Weighted clusters for the transverse-field Ising ferromagnet on the kagome lattice with fully connected hexagons, J = (−1, −1, −1), h = 7

Spins 1/2 with Pauli matrices X, Y, Z sit on the infinite kagome lattice with fully connected hexagons. Its 2D cell has three sites (A1 to A3), and A2(0,−1) is A2 shifted by (0,−1) cells. Each cell's 15 bonds form three symmetry classes:
class 1, J₁ = −1: A1–A2, A1–A2(0,−1), A1–A3, A1–A3(1,−1), A2–A3, A2–A3(1,0) (making a connected net)
class 2, J₂ = −1: A1–A2(−1,0), A1–A2(1,−1), A1–A3(1,0), A1–A3(0,−1), A2–A3(0,1), A2–A3(1,−1) (second neighbours, making separate nets)
class 3, J₃ = −1: A1–A1(1,0), A2–A2(1,−1), A3–A3(0,1) (diameters of the hexagons, making chains)
H = Σ J ZᵢZⱼ − h Σ Xᵢ counts each bond once, with h = 7. Bound the ground-state energy per site, e.

Bounds are rounded outwards (lower ones down, upper ones up). Gaps and percentages come from the printed numbers.

Let z₁, z₂, z₃ be the means of ⟨ZZ⟩ over each class and x that of ⟨X⟩ over the sites. Then e = −2z₁ − 2z₂ − z₃ − 7x. A site's X term anticommutes with its half of its bonds, of norm 5. Their squares add, so e ≥ −√(7² + 5²) ≥ −8.6024.

Any state bounds e from above. These repeat a unit along the given cell vectors, perhaps with commuting or disjoint gates on top, so that interval arithmetic can evaluate them on the infinite lattice.
optimized unit | repeated by | e ≤
three unentangled spins | (1,0) (0,1) | −7.45 + 10⁻⁶
three spins with 15 commuting gates exp(−iθSᶻSᶻ), one a bond, in local axes | (1,0) (0,1) | −7.4890
one 15-site cluster | (2,−3) (1,1) | −7.4729
one 15-site cluster joined by three 4-site and one 3-site gate | (2,−3) (1,1) | −7.4834

For Anderson's cluster bound, spread one cell's total couplings, −6 for z₁, −6 for z₂, −3 for z₃ and −21 for x, over the matching terms in a cluster, to make an operator W. Averaged over its symmetry copies, ⟨W⟩ = 3e in the ground state, so e ≥ λ/3 for its lowest eigenvalue λ. The weights can be tuned, and other terms added with weights that cancel over equivalent places, since neither changes that average. These are six of 50 clusters tried with tuned weights, each the best trade-off of bound and simplicity in its size range, except IV, picked as a weaker contrast:
I, a 5-site simplex: A1, A3, A1(−1,0), A2(−1,0), A3(0,−1)
II, a 6-site simplex with one of its 24 neighbours: A1, A3, A1(−1,0), A2(−1,0), A2(0,−1), A3(0,−1), A2(−1,−1)
III, a tetrahedron with five of its 19 neighbours: A1, A3, A1(−1,0), A2(−1,0), A1(−1,1), A2(0,−1), A3(0,−1), A2(−1,−1), A3(1,−1)
IV, a class-1 triangle with six of its twelve neighbours: A1, A2, A3, A1(0,1), A2(−1,0), A2(0,−1), A3(1,0), A1(−1,1), A3(1,−1)
V, A1 with its ten neighbours: A1, A1(1,0), A1(−1,0), A2, A3, A2(0,−1), A3(1,−1), A2(−1,0), A3(1,0), A3(0,−1), A2(1,−1)
VI, A1 with its ten neighbours and two further sites: A1, A1(1,0), A1(−1,0), A1(2,0), A1(−2,0), A2, A3, A2(0,−1), A3(1,−1), A2(−1,0), A3(1,0), A3(0,−1), A2(1,−1)

The table has certified lower bounds on e, with the number of free weights in brackets. The gap is from a row's best bound to the best trial state's energy, relative to that energy's magnitude, 7.4890.
cluster | sites | bonds by class | equal weights | tuned weights | added pair terms | added three-site terms | gap | seconds
I | 5 | 4+4+2 | −7.8367 | −7.8367 (5) | −7.8367 (11) | −7.8367 (34) | 4.6% | 0.1
II | 7 | 8+6+3 | −7.8069 | −7.6974 (10) | −7.6965 (24) | −7.6965 (83) | 2.8% | 0.4
III | 9 | 12+6+3 | −7.9672 | −7.6461 (3) | −7.6281 (7) | −7.6281 (20) | 1.9% | 0.4
IV | 9 | 12+6+3 | −7.7111 | −7.6923 (3) | −7.6617 (7) | −7.6605 (23) | 2.3% | 0.6
V | 11 | 14+12+6 | −7.6674 | −7.5728 (10) | −7.5706 (30) | −7.5704 (139) | 1.1% | 27
VI | 13 | 14+12+8 | −7.8311 | −7.5595 (12) | −7.5487 (43) | not run | 0.80% | 17
On VI, tuned weights close 79% of the gap from −7.8311 and added pair terms 3.2%.

Number the sites of V from 1 to 11. Each row's terms share its weight evenly.
for | terms | equal weight | mean in a ground state of that W | tuned weight
z₁ | 1–4, 1–5, 1–6, 1–7 | −12/7 | 0.475 | −5.8
z₁ | 2–9, 2–11, 3–8, 3–10 | −12/7 | 0.378 | −0.1
z₁ | 4–5, 6–7 | −6/7 | 0.381 | 0
z₁ | 4–9, 5–8, 6–10, 7–11 | −12/7 | 0.396 | −0.1
z₂ | 1–8, 1–9, 1–10, 1–11 | −2 | 0.445 | −5.9
z₂ | 2–4, 2–7, 3–5, 3–6 | −2 | 0.403 | −0.1
z₂ | 4–7, 5–6 | −1 | 0.424 | 0
z₂ | 8–10, 9–11 | −1 | 0.384 | 0
z₃ | 1–2, 1–3 | −1 | 0.445 | −2.9
z₃ | 4–11, 5–10, 6–8, 7–9 | −2 | 0.402 | −0.1
x | 1 | −21/11 | 0.668 | −11.5
x | 2, 3 | −42/11 | 0.825 | −1.9
x | 4, 5, 6, 7 | −84/11 | 0.793 | −3.8
x | 8, 9, 10, 11 | −84/11 | 0.825 | −3.8
Equal weights let x be 0.668 on site 1 but 0.825 on the equivalent site 8. Tuning gives these two terms the weights −12 and −0.95, and both means become 0.781 in a mixture of the tuned W's lowest states. With these rounded weights, interval Cholesky factorization proves W ≥ −22.7187, so e ≥ −7.5729. The table's −7.5728 comes from a separate certificate, with the weights tuned to seven decimals.

The best lower bound is the table's entry for VI with added pair terms, whose certificate isn't printed. So −7.5487 ≤ e ≤ −7.4890, which is 0.0390 to 0.0987 below the unentangled state's −7.45. Quantum Monte Carlo on 972 sites at temperature 1/10 gives an uncertified −7.4931 ± 0.0022, 93% of the way from the lower bound to the upper.
uncertified mean | optimum of cluster VI | best trial state | difference × coefficient in e
z₁ | 0.4229 | 0.4838 | −0.1218
z₂ | 0.4228 | 0.4829 | −0.1202
z₃ | 0.4219 | 0.4829 | −0.0610
x | 0.7765 | 0.7247 | 0.3626
The last column adds up to 0.0596, which differs from cluster VI's gap of 0.0597 owing to rounding.

Retuning cluster V, without added terms, at other values of h gives these bounds, beside its uncertified means:
h | e ≥ | z₁ | z₂ | z₃ | x
1 | −5.0501 | 0.99 | 0.99 | 0.99 | 0.10
3 | −5.4520 | 0.91 | 0.91 | 0.91 | 0.30
5 | −6.2704 | 0.73 | 0.73 | 0.73 | 0.52
9 | −9.3056 | 0.20 | 0.20 | 0.20 | 0.92
11 | −11.2035 | 0.12 | 0.12 | 0.12 | 0.97
15 | −15.1221 | 0.06 | 0.06 | 0.06 | 0.99
Used as a trial state at another h, the original ground state has energy e + (−x)(h − 7), which can't be below that row's bound. Since e ≤ −7.4890, h = 9 gives x ≤ (−9.3056 + 7.4890)/(−2) ≤ 0.909 and h = 5 gives x ≥ (−6.2704 + 7.4890)/2 ≥ 0.609.